Lower bounds from spin-reflection positivity for a C₁₂H₁₂ hydrocarbon with one square in the Pariser–Parr–Pople model

The molecule is C₁₂H₁₂, with the SMILES C=CC(=C)C=CC1=CC(=C)C1=C. Its 12 carbons, numbered in that order, have one π orbital each, and the 12 bonds are 1–2–3–4, 5–6–7–8–9–10, 11–12, 3–5, 7–11 and 9–11. The Hamiltonian is H = −t Σ hᵢⱼ + U Σ nᵢ↑nᵢ↓ + Σ Vᵢⱼ(nᵢ − 1)(nⱼ − 1), where hᵢⱼ = Σσ (c†ᵢσ cⱼσ + h.c.) hops along a bond. Here t = 2.4 eV and U = 11.26 eV. The geometry is idealized as flat, with bonds of 1.4 Å, regular rings, radial bonds from the rings and 120° angles in the chains; 1–2–3–5, 2–3–5–6, 3–5–6–7 and 5–6–7–11 are trans. The last sum has each pair of atoms once. At r Å apart, Vᵢⱼ is Ohno's form U/√(1 + (Ur/14.4)²) rounded to 0.01 eV, which at the shortest distances gives 7.59 eV at 1.40 Å, 6.11 eV at 1.98 Å and 5.25 eV at 2.425 Å.

E(M) is the lowest energy of this finite lattice model with 12 π electrons and Sᶻ = M, that is, with total spin at least M. We certify these energies and the spin gap.

Bounds are rounded outwards (lower ones down, upper ones up), unless marked ≈. Differences and percentages come from the printed numbers, and errors marked < are rounded up.

Atoms 1, 3, 6, 8, 10 and 11 form one sublattice, against six in the other, and we start from half the difference, M = 0. Exchange particles and holes for the down spins, with a sign on one sublattice. A state becomes a 924×924 matrix W, indexed by the occupations a of six up electrons and b of six down holes. H acts as L(W) = TW + WT + D∘W, where T is the spinless hopping, ∘ multiplies entries, and D(a, b) = ½Σᵢⱼ Vᵢⱼ(aᵢ − bᵢ)(aⱼ − bⱼ) with Vᵢᵢ = 11.26 eV. Moving one electron from atom 1 to 2 costs D = 11.26 − 7.59 = 3.67 eV. The matrix V has no eigenvalue below 1.69 eV, so the cross term −a·Vb is minus a Gram matrix.

Replacing a Hermitian W by |W| can't raise that term and changes no other, so some lowest state has W₀ ⪰ 0 (Lieb). If W ≻ 0 and L(W) ⪰ eW, then E(0) tr(W₀W) = tr(W₀L(W)) ≥ e tr(W₀W). This matrix form of Barta's bound needs only 924×924 factorizations for 853,776 amplitudes. The Hückel levels are ±5.684, ±4.622, ±2.905, ±1.902, ±1.663 and ±0.791 eV. W = 1 has L(W) = 2T, so the lowest six give e ≈ 2×(−17.567) = −35.134 eV. The best determinant found gives −22.88933 eV and a converged Lanczos vector −24.85094 eV. Errors below are measured from the latter, as shares of the correlation energy between the two, 1.96161 eV.

The matrix exp(−βT) is a projected spin-density-wave state, and multiplying its entries by exp(−gD), a Jastrow factor, keeps it positive (β and g are in 1/eV). With tr W² = 1 and δ = 10⁻⁷ added to the diagonal, the largest e and the Rayleigh quotient bracket E(0) (a dash is below −100):

β | g = 0 | g = 0.02 | g = 0.05 | g = 0.07 | g = 0.1
0.3 | [−36, −22.0] | [−27.7, −21.7] | [−27.0, −21.1] | [−27.3, −20.5] | [−27.9, −19.6]
0.5 | [–, −23.3] | [−71, −23.5] | [−27.8, −23.6] | [−25.9, −23.5] | [−26.6, −23.0]
0.7 | [–, −23.3] | [–, −23.8] | [−43, −24.29] | [−28.3, −24.37] | [−26.6, −24.19]
1.5 | [–, −22.5] | [–, −23.3] | [−72, −24.19] | [−53, −24.50] | [−39, −24.65]
3 | [–, −22.3] | [–, −23.1] | [−99, −24.03] | [−84, −24.37] | [−76, −24.57]
10 | [–, −22.3] | [–, −23.1] | [–, −24.02] | [–, −24.36] | [–, −24.56]

The best lower bound here, at β = 0.5 and g = 0.07, errs by 53%, and the best upper bound, at β = 1.5 and g = 0.1, by 10%. The latter state's own lower bound is worse than that of W = 1. Lanczos vectors grown from W = 1 needn't be positive, so δ is tuned for their lower bounds.

steps | least eigenvalue of W | δ | E(0) ≥ | error | E(0) ≤ | error
4 | −0.04 | 0.1 | −30.09 | 267% | −19.549 | 270%
8 | −0.01 | 0.1 | −26.41 | 79% | −24.025 | 42%
12 | −0.01 | 0.1 | −28.91 | 207% | −24.800 | 2.6%
16 | −0.002 | 0.03 | −28.73 | 198% | −24.8468 | 0.21%
24 | −5×10⁻⁵ | 3×10⁻⁴ | −25.34 | 25% | −24.85093 | 0.00051%
32 | −4×10⁻⁶ | 3×10⁻⁵ | −25.11 | 13% | −24.85094 | <0.0006%

After 98 Lanczos steps, W's eigenvalues begin 0.882, 0.258, 0.190, 0.185 and 0.145, and 36 of the 924 are below 10⁻⁷. With δ = 10⁻⁹ it proves −24.85096 ≤ E(0) ≤ −24.85094 eV, in 7.6 s. Other sectors go the same way.

M | size of W | free electrons | E(M) ≥ | E(M) ≤ | E(M) − E(M − 1)
0 | 924 | −35.134 | −24.8510 | −24.8509 | –
1 | 792 | −33.552 | −23.6082 | −23.6081 | [1.2427, 1.2429]
2 | 495 | −30.226 | −21.2246 | −21.2245 | [2.3835, 2.3837]
3 | 220 | −26.422 | −18.6213 | −18.6212 | [2.6032, 2.6034]
4 | 66 | −20.612 | −14.5803 | −14.5802 | [4.0409, 4.0411]
5 | 12 | −11.368 | −8.0813 | −8.0812 | [6.4989, 6.4991]
6 | 1 | 0.000 | 0.0000 | 0.0000 | [8.0812, 8.0813]

So the ground state is a singlet, and the lowest state of higher spin is 1.2427 to 1.2429 eV above it, against 1.582 eV for free electrons.